Stark shift of 1,2,4-triazole at 120 kV/cm

Treat 1,2,4-triazole (SMILES c1nc[nH]n1) as a rigid rotor with principal axes a, b and c, ignoring nuclear spin. Its calculated dipole (B3LYP/def2-SVPD) is 0.92 D along the a axis and 2.71 D along the b axis. With no angular momentum about the field, a state is a function of the field's direction n = (x, y, z) in the frame (a, b, c). In GHz, with its rounded rotational constants, a coupling of 0.5034 per D·kV/cm and L = −i n×∇ on the unit sphere,

H = 10.28 L_x² + 9.87 L_y² + 5.035 L_z² − 56x − 164y.

Bound its lowest eigenvalue E, and how well 120 kV/cm orients the dipole. All claims are about this model, not about experiment.

Bounds, including derived ones and any figure marked "at least", are rounded outwards (lower ones down, upper ones up), and the field term's minimum is rounded down. Gaps and percentages come from the printed bounds.

The field term alone gives E ≥ −173.298. To use the kinetic energy, take Barta's bound E ≥ min Hψ/ψ with ψ = exp(k·n). The linear part of this local energy is (14.905k_x − 56)x + (15.315k_y − 164)y, when k_z = 0, and the rest is −10.28(n×k)_x² − 9.87(n×k)_y² − 5.035(n×k)_z². Cancelling the linear part, with k ≈ (3.76, 10.7, 0), proves E ≥ −1319, worse than before. The better choice k = (0.9, 2.6, 0) has

Hψ/ψ ≈ −42.586x − 124.181y − 34.037x² + 23.564xy − 4.078y² − 77.488z².

Add 77.49(x² + y² + z² − 1), which is zero, and complete the squares:

43.45(x + 0.2711y − 0.49)² + 70.22(y − 0.802)² + 0.0025z² − 133.093.

Done in exact fractions, this gives E ≥ −133.10.

From above, k = (1.1, 3.2, 0) has |⟨n⟩| = coth 2|k| − 1/(2|k|) = 0.8522391, with |k| = 3.383785, and energy (0.8522391/3.383785)(7.4525·1.1² + 7.6575·3.2² − 56·1.1 − 164·3.2). Hence E ≤ −125.67.

For a convergent ladder, keep the spherical harmonics up to J, and within the rest replace the field term by its minimum, about −173.298. That lowers H and leaves only shell J + 1 coupled; higher shells lie above 5.035(J + 2)(J + 3) − 173.298. At J = 0 the coupled levels solve E = −56²/[3(−158.4 − E)] − 164²/[3(−158.0 − E)], the rest of shell 1 lies at −153.1, and the bound is the least of all these.

J | lower | Ritz (upper) | gap/|E| | time
0 | −207 | 0 | 164% | 5 ms
1 | −185 | −92 | 74% | 4 ms
2 | −154 | −118 | 29% | 5 ms
3 | −130.2 | −124.7 | 4.4% | 6 ms
4 | −126.35 | −125.98 | 0.29% | 7 ms
5 | −126.142 | −126.122 | 0.016% | 8 ms
6 | −126.13295 | −126.13219 | 0.00060% | 9 ms
7 | −126.13267 | −126.13264 | 2.4×10⁻⁵% | 10 ms
8 | −126.13267 | −126.13266 | 7.9×10⁻⁶% | 20 ms

So the exponentials miss E by 5.5% from below and 0.37% from above, and the ladder passes them at J = 3 and J = 4. Second-order perturbation theory, −(56²/14.905 + 164²/15.315)/3 = −656, is too low by at least 520. Harmonic libration about the field, with quanta 41.77 and 59.57, gives half their sum less 173.298, or −122.6, too high by at least 3.5. Taken alone, the dipole along a gives [−31.085, −31.084] and the dipole along b gives [−118.17, −118.16]; their sum is too low by at least 23.

E is concave in the field, and its slope against the relative field is −√(56² + 164²)⟨cos⟩, for the angle between dipole and field. At 118.8 and 121.2 kV/cm it is at least −124.6546 and −127.6121, against at most −126.1326 midway. So (−124.6546 + 126.1326)/0.01 ≤ √(56² + 164²)⟨cos⟩ ≤ (−126.1326 + 127.6121)/0.01, and for 1,2,4-triazole ⟨cos⟩ lies in [0.85286, 0.85374]. The last Ritz state has ⟨n⟩ = (0.278, 0.807, 0), uncertified, for a dipole along (0.323, 0.946, 0). The next eigenvalue of this H, 14.905 above E without a field, lies in [−80.71988, −80.71986] by the last row's matrices, which is 45.4127 to 45.4129 above it.

Gaps and ratios use the printed bounds unless stated. Intermediate decimals and uncertified values are each rounded from full precision. The comparisons with E use the table's best bounds, which are tighter than the worked exponentials'.